A correlation in the four-state Potts ferromagnet on the kagome lattice

The infinite kagome lattice has sites A, B and C in each cell (x,y). The bonds are A–B, A–B(−1,0), A–C, A–C(0,−1), B–C, B–C(1,−1) and their translates, where a bare letter means cell 0. Each site has one of the colours a, b, c, d, and δᵢⱼ is 1 for equal colours and 0 otherwise. The Boltzmann weight has a factor (3/2)^δᵢⱼ for each bond. Bound ⟨δᵢⱼ⟩ on sites B and C, averaged over the lattice's symmetries, in any periodic Gibbs state.

Bounds are rounded outwards (lower ones down, upper ones up), and the gaps between them come from the printed numbers.

Averaging over lattice symmetries and permuting the colours keeps a state Gibbs. In a Gibbs state any finite set of free sites has Boltzmann probabilities given its boundary (the Dobrushin–Lanford–Ruelle equations), but the boundary's distribution is unknown. So any quantity's average lies between its least and greatest conditional mean, and terms that average to zero by symmetry may be added to it first. The tables give these conditional means, with one boundary state for each distinct row of means, and in each ⟨X⟩ is the wanted average.

Let site 0 = A be free, with the boundary 1 = B, 2 = B(−1,0), 3 = C, 4 = C(0,−1). Take X = (δ₀₁ + δ₀₂ + δ₀₃ + δ₀₄)/4 and Y = (δ₁₃ + δ₂₄)/2. By symmetry ⟨X⟩ = ⟨Y⟩.
boundary | odds a:b:c:d | X | Y | X + (2/19)(X − Y) | X + (7/18)(X − Y)
aaaa | 81:16:16:16 | 27/43 | 1 | 0.589 | 187/387
aaab | 27:12:8:8 | 93/220 | 1/2 | 0.415 | 0.393
aabb | 9:9:4:4 | 9/26 | 0 | 0.383 | 0.481
aabc | 9:6:6:4 | 3/10 | 0 | 0.332 | 0.417
abab | 9:9:4:4 | 9/26 | 1 | 0.277 | 0.092
abac | 9:6:6:4 | 3/10 | 1/2 | 0.279 | 0.222
abcd | 1:1:1:1 | 1/4 | 0 | 21/76 | 0.347
X + (2/19)(X − Y) is least at abcd, so ⟨X⟩ ≥ 21/76. X + (7/18)(X − Y) is greatest at aaaa, so ⟨X⟩ ≤ 187/387.

Let sites 0 = B(−1,0) and 1 = A be free, with the boundary 2 = A(−1,0), 3 = C(−1,0), 4 = C(0,−1), 5 = B, 6 = C. Take X = δ₀₁, Y = (δ₀₂ + δ₀₃ + δ₀₄ + δ₁₄ + δ₁₅ + δ₁₆ + δ₂₃ + δ₅₆)/8 and V = (δ₂₃ + δ₅₆)/2. By symmetry ⟨X⟩ = ⟨Y⟩ and ⟨X⟩ = ⟨V⟩.
boundary | X | Y | V | X + (14/33)(X − Y) − (6/43)(X − V) | X + (4/5)(X − Y) − (1/5)(X − V)
aaaaa | 921/2041 | 1381/2041 | 1 | 0.432 | 777/2041
aaaab | 0.3943 | 137/292 | 1/2 | 0.377 | 0.356
aaabb | 0.338 | 0.579 | 1 | 0.3281 | 0.278
aaabc | 0.3433 | 0.4281 | 1/2 | 0.329 | 0.307
aabaa | 0.3703 | 0.5197 | 1 | 0.395 | 0.377
aabab | 210/599 | 0.389 | 1/2 | 0.355 | 0.350
aabac | 195/571 | 0.359 | 1/2 | 0.356 | 0.359
aabbc | 65/198 | 203/528 | 1/2 | 0.3284 | 0.318
aabcc | 62/197 | 399/788 | 1 | 0.329 | 0.298
aabcd | 90/283 | 0.35424 | 1/2 | 0.32805 | 0.325
abaab | 0.3703 | 0.2697 | 0 | 0.361 | 0.377
abaac | 145/401 | 215/802 | 0 | 0.351 | 0.364
ababc | 195/571 | 0.234 | 0 | 0.339 | 0.359
abacd | 189/569 | 0.23264 | 0 | 0.3280 | 0.345
abcab | 31/91 | 75/364 | 0 | 0.350 | 0.380
abcad | 45/136 | 111/544 | 0 | 0.339 | 0.366
X + (14/33)(X − Y) − (6/43)(X − V) is least at abacd, so ⟨X⟩ ≥ 0.3280. X + (4/5)(X − Y) − (1/5)(X − V) is greatest at aaaaa, so ⟨X⟩ ≤ 777/2041.

Let sites 0 = C(0,−1), 1 = B(−1,0) and 2 = A be free, with the boundary 3 = A(0,−1), 4 = B(0,−1), 5 = A(−1,0), 6 = C(−1,0), 7 = B, 8 = C. Take X = (δ₀₁ + δ₀₂ + δ₁₂)/3 and Y = (δ₀₃ + δ₀₄ + δ₁₅ + δ₁₆ + δ₂₇ + δ₂₈)/6. By symmetry ⟨X⟩ = ⟨Y⟩.
boundary | X | Y | X − (1/7)(X − Y) | X + (2/5)(X − Y)
aaaaaa | 0.4097821 | 0.4874871 | 0.421 | 0.3787001
aaaaab | 0.378 | 0.416 | 0.383 | 0.363
aaaabb | 0.350 | 0.434 | 0.362 | 0.316
aaaabc | 0.352 | 0.394 | 0.358 | 0.335
aaabab | 0.361 | 0.357 | 0.360 | 0.363
aaabac | 0.3568 | 0.3534 | 0.356 | 0.358
aaabbb | 220/633 | 0.388 | 0.353 | 0.331
aaabbc | 0.3436 | 0.3424 | 0.343 | 0.344
aaabcc | 211/626 | 0.379 | 0.343 | 0.320
aaabcd | 193/569 | 0.339 | 0.339 | 0.339
aabbcc | 0.3243 | 0.4101 | 0.337 | 0.290
aabbcd | 202/619 | 0.3698 | 0.3325 | 0.309
aabcbc | 0.33725 | 0.33658 | 0.337 | 0.338
aabcbd | 0.333 | 0.333 | 0.333 | 0.333
ababab | 139/387 | 0.312 | 0.352 | 0.378
ababac | 73/209 | 0.304 | 0.343 | 0.367
ababcd | 193/569 | 0.296 | 0.333 | 0.356
abacad | 0.3448 | 0.3004 | 0.338 | 0.363
abacbc | 0.3437 | 0.2996 | 0.337 | 0.361
X − (1/7)(X − Y) is least at aabbcd, so ⟨X⟩ ≥ 0.3325. X + (2/5)(X − Y) is greatest at aaaaaa, so ⟨X⟩ ≤ 0.3788.

Using every such identity gives a linear program for the boundary states' probabilities. Each row below adds one set of free sites, which replaces any that it contains. Gaps are relative to |⟨δᵢⱼ⟩ − 1/4|, the distance from random states, which is 0.0956 at the last row's midpoint.
region added | unknowns | ⟨δᵢⱼ⟩ ≥ | ⟨δᵢⱼ⟩ ≤ | gap | time
each single site | 9 | 0.276 | 0.482 | 215% | <0.01 s
B(−1,0), A | 31 | 0.331 | 0.379 | 50% | 0.01 s
C(0,−1), B(−1,0), A | 47 | 0.333 | 0.379 | 48% | 0.02 s
A, B, A(1,0) | 154 | 0.337 | 0.366 | 30% | 0.1 s
A, C, B(−1,1), A(0,1) | 715 | 0.3422 | 0.3490 | 7.1% | 6 s

In row 3, the range is [0.324, 0.410] from one region and its own symmetries alone, the same with identities between single sites and [0.333, 0.379] with those between pairs. With the weight (3/2)^(δᵢⱼ) changed to w^(δᵢⱼ), row 3 gives [0.276, 0.279] at w = 8/7, [0.294, 0.305] at w = 5/4, [0.391, 0.590] at w = 2 and [0.454, 0.897] at w = 3.